Which excitation classes a density-matrix bound needs: calicene (C₈H₆), (8e, 8o)

The model geometry is planar C2v, with these bond lengths in Å: C1–C2, C4–C5 1.35; C1–C5 1.44; C2–C3, C3–C4 1.45; C3–C6 1.33; C6–C7, C6–C8 1.44; C7–C8 1.33; C1–H1, C5–H4 1.08; C2–H2, C4–H3 1.07; C7–H5, C8–H6 1.06. Angles: C2–C3–C6 127°, H2–C2–C3 124°, H5–C7–C6 149°, H1–C1–C2 127°. H is the Coulomb Hamiltonian of 8 electrons in the 8 natural orbitals of a ¹A₁ CASSCF/6-31G solution, with 23 inner orbitals (14 a₁, 9 b₂) kept full. This finite model is defined by its integrals in double precision, and its lower bounds say nothing about the continuum.

Orbitals (C2v labels; main atomic weights):
1 (b₁): π(C–C); C3 2p 33%, C2/C4 2p 26%, C6 2p 21%
2 (b₁): π(C–C); C7/C8 2p 44%, C1/C5 2p 26%
3 (b₁): π(C–C); C7/C8 2p 42%, C1/C5 2p 29%
4 (a₂): π(C1–C2, C4–C5); C2/C4 2p 66%, C1/C5 2p 33%
5 (b₁): π*(C1–C2, C4–C5); C2/C4 2p 43%, C1/C5 2p 29%
6 (a₂): π*(C7–C8); C7/C8 2p 100%
7 (a₂): π*(C–C); C1/C5 2p 67%, C2/C4 2p 33%
8 (b₁): π*(C–C); C3 2p 44%, C6 2p 30%

The determinant Φ with occupations |22220000⟩ lies at −306.1552 hartree. E is H's lowest singlet eigenvalue, in millihartree (mEh) from there, and −E will be called the correlation energy. If operators are sorted by whether each index is filled or empty in Φ, which classes tighten the lower bound?

Energy bounds are rounded outwards (lower ones down, upper ones up). The gaps and percentages that follow come from the printed numbers.

⟨H⟩ is linear in the one- and two-electron density matrices (the moments), so its minimum under conditions that every state obeys is a lower bound, here certified in interval arithmetic. The minimizing moments are called the optimum. With annihilators a, occupations n = a†a and their total N, ⟨B†B⟩ ≥ 0 for any linear combination B of monomials aa (D), a†a† (Q) or a†a (G). For aaa (T1) or a†aa (T2), the three-electron terms cancel in ⟨B†B + BB†⟩ ≥ 0. The moments are spin-invariant, and obey the sum rules ⟨X(N − 8)⟩ = ⟨XS_z⟩ = 0 for X = 1 or a†a.

Full CI (900 ¹A₁ functions) gives a state Ψ with the leading weights |22220000⟩ 0.844, |22202000⟩ 0.019, |21120200⟩ 0.018, |21211010⟩ 0.012, |22020200⟩ 0.011, |22111010⟩ 0.010 and occupations 1.955, 1.929, 1.895, 1.891, 0.126, 0.084, 0.069, 0.052. Ψ proves E ≤ −108.890 and is numerically exact, so a lower bound's gap to that is its own slack. DQG gives E ≥ −123.67 in 0.3 s, a gap of 14.78 mEh, or 14% of the correlation energy.

Write o for an annihilator on the filled orbitals 1, 2, 3 and 4, and v for one on the empty 5, 6, 7 and 8. The column Φ has ⟨B†B⟩, or ⟨B†B + BB†⟩, in Φ for a monomial B on distinct spin orbitals. Moments are uncertified. Barring one class of monomials from the B of DQG gives:
class | monomials | Φ | E ≥ without it | factor on the gap
oo (D) | C(8,2) = 28 | 1 | −128.04 | ×1.30
ov (D) | 8×8 = 64 | 0 | −128.24 | ×1.31
vv (D) | C(8,2) = 28 | 0 | −128.02 | ×1.29
o†o† (Q) | C(8,2) = 28 | 0 | −128.56 | ×1.33
o†v† (Q) | 8×8 = 64 | 0 | −126.13 | ×1.17
v†v† (Q) | C(8,2) = 28 | 1 | −128.30 | ×1.31
o†o (G) | 8×8 = 64 | 0 | −524 | ×28.1
o†v (G) | 8×8 = 64 | 0 | −268.0 | ×10.8
v†o (G) | 8×8 = 64 | 1 | −217.9 | ×7.38
v†v (G) | 8×8 = 64 | 0 | −534 | ×28.8

Without ov, the optimum violates D, for example on orbitals 3 [π(C–C)], 4 [π(C1–C2, C4–C5)], 5 [π*(C1–C2, C4–C5)] and 7, 8 [π*(C–C)]. Take B₁ = a₅↑a₄↓, B₂ = a₈↑a₄↓ and B₃ = a₇↓a₃↑.
rounded mean of | Ψ | optimum
B₁†B₁ = n₄↓n₅↑ | 0.0268 | 0.0383
B₂†B₂ = n₄↓n₈↑ | 0.0202 | 0.0149
B₃†B₃ = n₃↑n₇↓ | 0.0261 | 0.0085
B₁†B₂ = n₄↓a†₅↑a₈↑ | 0.0115 | 0.0184
B₁†B₃ = a†₄↓a†₅↑a₇↓a₃↑ | 0.0029 | 0.0063
B₂†B₃ = a†₄↓a†₈↑a₇↓a₃↑ | −0.0040 | −0.0083
For B = B₁ − 2B₂ − 2B₃, the last column gives ⟨B†B⟩ = 0.0383 + 4×0.0149 + 4×0.0085 − 4×0.0184 − 4×0.0063 − 8×0.0083 = −0.0333, against 0.1224 in Ψ.

Without o†o†, the optimum violates Q, for example on orbitals 3 [π(C–C)], 4 [π(C1–C2, C4–C5)] and 5 [π*(C1–C2, C4–C5)]. Take B₁ = a†₅↑a†₅↓, B₂ = a†₄↑a†₄↓ and B₃ = a†₃↑a†₃↓.
rounded mean of | Ψ | optimum
B₁†B₁ = (1−n₅↑)(1−n₅↓) = 1 − n₅↑ − n₅↓ + n₅↑n₅↓ | 0.910 | 0.895
B₂†B₂ = (1−n₄↑)(1−n₄↓) = 1 − n₄↑ − n₄↓ + n₄↑n₄↓ | 0.036 | 0.028
B₃†B₃ = (1−n₃↑)(1−n₃↓) = 1 − n₃↑ − n₃↓ + n₃↑n₃↓ | 0.026 | 0.028
B₁†B₂ = a₅↓a₅↑a†₄↑a†₄↓ = a†₄↑a†₄↓a₅↓a₅↑ | −0.138 | −0.112
B₁†B₃ = a₅↓a₅↑a†₃↑a†₃↓ = a†₃↑a†₃↓a₅↓a₅↑ | −0.074 | −0.122
B₂†B₃ = a₄↓a₄↑a†₃↑a†₃↓ = a†₃↑a†₃↓a₄↓a₄↑ | 0.010 | −0.010
For B = B₁ + 3B₂ + 3B₃, the last column gives ⟨B†B⟩ = 0.895 + 9×0.028 + 9×0.028 − 6×0.112 − 6×0.122 − 18×0.010 = −0.185, against 0.376 in Ψ.

Without v†v, the optimum violates G, for example on orbitals 4 [π(C1–C2, C4–C5)] and 7, 8 [π*(C–C)]. Take B₁ = a†₄↑a₈↓ and B₂ = a†₇↑a₈↓.
rounded mean of | Ψ | optimum
B₁†B₁ = (1−n₄↑)n₈↓ = n₈↓ − n₄↑n₈↓ | 0.006 | 0.086
B₂†B₂ = (1−n₇↑)n₈↓ = n₈↓ − n₇↑n₈↓ | 0.024 | 0.047
B₁†B₂ = −n₈↓a†₇↑a₄↑ | 0.000 | −0.262
In the last column the cross term's size exceeds the Cauchy–Schwarz limit √(0.086×0.047) = 0.064. For B = B₁ + B₂, ⟨B†B⟩ = 0.086 + 0.047 − 2×0.262 = −0.391, against 0.030 in Ψ.

Now add one three-index class to DQG. An eigenvalue is the least value of a condition's mean square over B with coefficients of norm 1, here at the DQG optimum (– if above −10⁻⁵).
class | monomials | Φ | eigenvalue | E ≥ | gap closed
ooo (T1) | C(8,3) = 56 | 1 | – | −123.67 | 0%
oov (T1) | C(8,2)×8 = 224 | 0 | −0.012 | −120.45 | 22%
ovv (T1) | 8×C(8,2) = 224 | 0 | −0.012 | −120.94 | 18%
vvv (T1) | C(8,3) = 56 | 1 | – | −123.67 | 0%
o†oo (T2) | 8×C(8,2) = 224 | 0 | −0.0055 | −123.31 | 2.4%
o†ov (T2) | 8×8×8 = 512 | 0 | −0.010 | −121.51 | 15%
o†vv (T2) | 8×C(8,2) = 224 | 1 | – | −123.67 | 0%
v†oo (T2) | 8×C(8,2) = 224 | 1 | – | −123.67 | 0%
v†ov (T2) | 8×8×8 = 512 | 0 | −0.012 | −120.84 | 19%
v†vv (T2) | 8×C(8,2) = 224 | 0 | −0.0060 | −123.39 | 1.9%

Within oov, the DQG optimum violates T1, for example on orbitals 1 [π(C–C)], 4 [π(C1–C2, C4–C5)], 5 [π*(C1–C2, C4–C5)] and 8 [π*(C–C)]. Take B₁ = a₅↓a₄↑a₁↑ and B₂ = a₈↓a₄↑a₁↑ (braces are anticommutators).
rounded mean of | Ψ | DQG
{B₁†, B₁} = n₁↑n₄↑n₅↓ + (1−n₁↑)(1−n₄↑)(1−n₅↓) = 1 − n₁↑ − n₄↑ − n₅↓ + n₁↑n₄↑ + n₁↑n₅↓ + n₄↑n₅↓ | 0.0219 | 0.0260
{B₂†, B₂} = n₁↑n₄↑n₈↓ + (1−n₁↑)(1−n₄↑)(1−n₈↓) | 0.0108 | 0.0029
{B₁†, B₂} = [n₁↑n₄↑ − (1−n₁↑)(1−n₄↑)]a†₅↓a₈↓ = −(1 − n₁↑ − n₄↑)a†₅↓a₈↓ | 0.0085 | 0.0129
In the last column the cross term's size exceeds the Cauchy–Schwarz limit √(0.0260×0.0029) = 0.0087. For B = B₁ − 2B₂, ⟨B†B + BB†⟩ = 0.0260 + 4×0.0029 − 4×0.0129 = −0.0140, against 0.0311 in Ψ. Alone, this 2×2 block gives E ≥ −123.65, closing 0.1% of the gap.

Two classes in the same B also bring their cross terms. The best six of the 21 pairs within T1 or T2:
pair | their separate shares | E ≥ | gap closed
oov with ovv | 22% and 18% | −115.93 | 52%
o†ov with v†ov | 15% and 19% | −117.82 | 40%
oov with vvv | 22% and 0% | −118.83 | 33%
o†vv with v†ov | 0% and 19% | −118.90 | 32%
o†oo with v†ov | 2.4% and 19% | −118.94 | 32%
o†ov with v†vv | 15% and 1.9% | −118.98 | 32%

Across oov and ovv, the DQG optimum violates T1, for example on orbitals 1 [π(C–C)], 4 [π(C1–C2, C4–C5)], 5 [π*(C1–C2, C4–C5)] and 7, 8 [π*(C–C)]. Take B₁ = a₈↑a₅↑a₁↑ and B₂ = a₇↑a₄↑a₁↑.
rounded mean of | Ψ | DQG
{B₁†, B₁} = n₁↑n₅↑n₈↑ + (1−n₁↑)(1−n₅↑)(1−n₈↑) = 1 − n₁↑ − n₅↑ − n₈↑ + n₁↑n₅↑ + n₁↑n₈↑ + n₅↑n₈↑ | 0.0059 | 0.0037
{B₂†, B₂} = n₁↑n₄↑n₇↑ + (1−n₁↑)(1−n₄↑)(1−n₇↑) | 0.0088 | −0.0004
{B₁†, B₂} = [n₁↑ + (1−n₁↑)]a†₅↑a†₈↑a₇↑a₄↑ = a†₅↑a†₈↑a₇↑a₄↑ | 0.0005 | −0.0022
The last column's −0.0004 for B₂ is already impossible, and the cross term makes it worse. For B = B₁ + 2B₂, ⟨B†B + BB†⟩ = 0.0037 − 4×0.0004 − 4×0.0022 = −0.0067, against 0.0431 in Ψ. Alone, this 2×2 block gains next to nothing.

Across o†ov and v†ov, the DQG optimum violates T2, for example on orbitals 2, 3 [π(C–C)], 4 [π(C1–C2, C4–C5)], 5 [π*(C1–C2, C4–C5)] and 8 [π*(C–C)]. Take B₁ = a†₅↓a₈↑a₂↑, B₂ = a†₄↓a₈↑a₄↑ and B₃ = a†₈↓a₈↑a₃↑.
rounded mean of | Ψ | DQG
{B₁†, B₁} = n₂↑(1−n₅↓)n₈↑ + (1−n₂↑)n₅↓(1−n₈↑) = n₅↓ − n₂↑n₅↓ + n₂↑n₈↑ − n₅↓n₈↑ | 0.02167 | 0.02822
{B₂†, B₂} = n₄↑(1−n₄↓)n₈↑ + (1−n₄↑)n₄↓(1−n₈↑) | 0.01868 | 0.02186
{B₃†, B₃} = n₃↑n₈↑(1−n₈↓) + (1−n₃↑)(1−n₈↑)n₈↓ | 0.01032 | 0.00503
{B₁†, B₂} = −[n₈↑ + (1−n₈↑)]a†₂↑a†₄↓a₅↓a₄↑ = −a†₂↑a†₄↓a₅↓a₄↑ | −0.00057 | 0.00044
{B₁†, B₃} = −[n₈↑ + (1−n₈↑)]a†₂↑a†₈↓a₅↓a₃↑ = −a†₂↑a†₈↓a₅↓a₃↑ | −0.00535 | −0.01143
{B₂†, B₃} = −[n₈↑ + (1−n₈↑)]a†₄↑a†₈↓a₄↓a₃↑ = −a†₄↑a†₈↓a₄↓a₃↑ | 0.00057 | −0.00390
For B = 2B₁ + B₂ + 5B₃, the last column gives ⟨B†B + BB†⟩ = 4×0.02822 + 0.02186 + 25×0.00503 + 4×0.00044 − 20×0.01143 − 10×0.00390 = −0.00535, against 0.25978 in Ψ. Alone, this 3×3 block gains next to nothing.

From the best pair, classes are added according to the eigenvalue that they expose at the last optimum.
added | eigenvalue | spin-adapted operators | E ≥ | gap over −E | DQG gap closed | seconds
oov, ovv | −0.015 | 176 | −115.93 | 6.5% | 52% | 0.8
vvv | −0.0077 | 200 | −113.67 | 4.4% | 68% | 0.6
ooo | −0.0038 | 224 | −112.23 | 3.1% | 77% | 0.6
v†ov | −0.00066 | 416 | −112.21 | 3.0% | 78% | 0.9
o†vv | −0.0019 | 504 | −112.01 | 2.9% | 79% | 1.0
o†oo | −0.0029 | 592 | −111.33 | 2.2% | 83% | 1.3
o†ov | −0.0011 | 784 | −110.753 | 1.7% | 87% | 4.2
v†vv | −0.00087 | 872 | −110.042 | 1.1% | 92% | 5.7
v†oo | −0.00040 | 960 | −109.200 | 0.28% | 98% | 8.3

With 18% of the operators, oov and ovv bring 53% of what all of T1 and T2 bring.